Barta's bound for the XY model on an 11-site fragment of the face-centred cubic lattice

For 11 spins 1/2, H = Σ (−SᵢˣSⱼˣ − SᵢʸSⱼʸ) over 18 bonds: the path 5–6–…–9, 1–2, 1–3, 2–3, 2–4, 3–4, 4–7, 4–8, 4–9, 5–10, 6–10, 7–10, 7–11, 8–11, 9–11. Bound the lowest energy E with total Sᶻ = 1/2, and the step from E to the lowest energy with Sᶻ = 3/2.

Bounds are rounded outwards (lower ones down, upper ones up) unless marked “about”, and the stars' minima are rounded down. Errors and the step's range come from the printed bounds.

Every exchange element is −1/2, though the graph has odd loops, so E ≥ min Hψ/ψ for any ψ > 0 on the 462 configurations with 5 spins down. If a counts antiparallel bonds, ψ = 1 has Hψ/ψ = −0.5a. As a is at most 14 and averages 18×2×5×6/(11×10) = 108/11, −7 ≤ E ≤ −4.909.

Take ψ = tᵃ with t = 1.14. Exchanging an antiparallel bond's spins adds −½t^(the change in a) to the diagonal energy. The worst configuration at each a:
a | configurations | down spins of the worst | Hψ/ψ
14 | 2 | {2,3,5,7,9} | −½(5t⁻¹ + 3t⁻² + t⁻³ + 4t⁻⁴ + t⁻⁶) ≥ −5.097
13 | 16 | {1,4,5,7,9} | −½(3 + 6t⁻¹ + 3t⁻² + t⁻³) ≥ −5.624
12 | 60 | {1,4,5,7,8} | −½(2t + 6 + 4t⁻¹) ≥ −5.895
11 | 102 | {2,4,5,7,8} | −½(2t² + 3t + 4 + 2t⁻¹) ≥ −5.887
10 | 110 | {2,4,6,7,8} | −½(4t² + 4t + 2) ≥ −5.880
9 | 76 | {2,4,5,8,9} | −½(t⁴ + t³ + 2t² + 4t + 1) ≥ −5.665
8 | 45 | {1,5,8,9,11} | −½(2t⁴ + 2t³ + 4t) ≥ −5.451
7 | 22 | {1,5,6,9,10} | −½(2t⁴ + t² + 3t + 1) ≥ −4.549
6 | 18 | {2,3,4,8,9} | −½(t⁶ + t³ + t² + 3t) ≥ −4.199
5 | 8 | {1,2,3,5,6} | −½(3t⁴ + t + 1) ≥ −3.604
4 | 3 | {4,7,8,9,11} | −½(4t⁴) ≥ −3.378
So E ≥ −5.895. Raising t worsens the row a = 11, and lowering it a = 12. Numerically, those values of a hold 32% and 26% of the true state's weight.

For comparison, a star of d bonds with Sᶻ = m has its lowest level at −Δ/4 − ½√((d+1)²/4 + (Δ² − 1)m²) if |m| ≤ (d − 1)/2, where Δ = 0 is the zz coupling. Its polarized states, at Δd/4, lie higher. H is half the sum of the stars of 2, 3, 4 and 5 bonds around every site, with the minima −½√(1.5² − 1×0.5²), −4/4, −½√(2.5² − 1×0.5²) and −6/4, so E ≥ ½(−2×0.708 − 6×1 − 1.225 − 2×1.5) = −5.8205.

The eigenvector certifies −5.32076 ≤ E ≤ −5.32075. Barta's and Rayleigh's bounds, each optimized, with parameters counted after symmetry and errors relative to that upper end:
  tᵃ (1 parameter): −5.894 (11%) and −5.204 (2.2%)
  a factor per bond and site (12 parameters): −5.589 (5.0%) and −5.291 (0.56%)
  + pairs at distance 2 (17 parameters): −5.394 (1.4%) and −5.3191 (0.031%)
  + all pairs (20 parameters): −5.361 (0.76%) and −5.32018 (0.011%)
Rayleigh's best t is about 1.203, and at its unrounded value Barta's bound is about −6.3.

With 4 spins down, such functions give [−5.062, −4.99802]. So by them alone the step lies between −5.062 + 5.32018 = 0.25818 and −4.99802 + 5.361 = 0.36298. That sector's eigenvector certifies [−4.99854, −4.99853], and the two eigenvectors narrow the difference to [0.32221, 0.32223].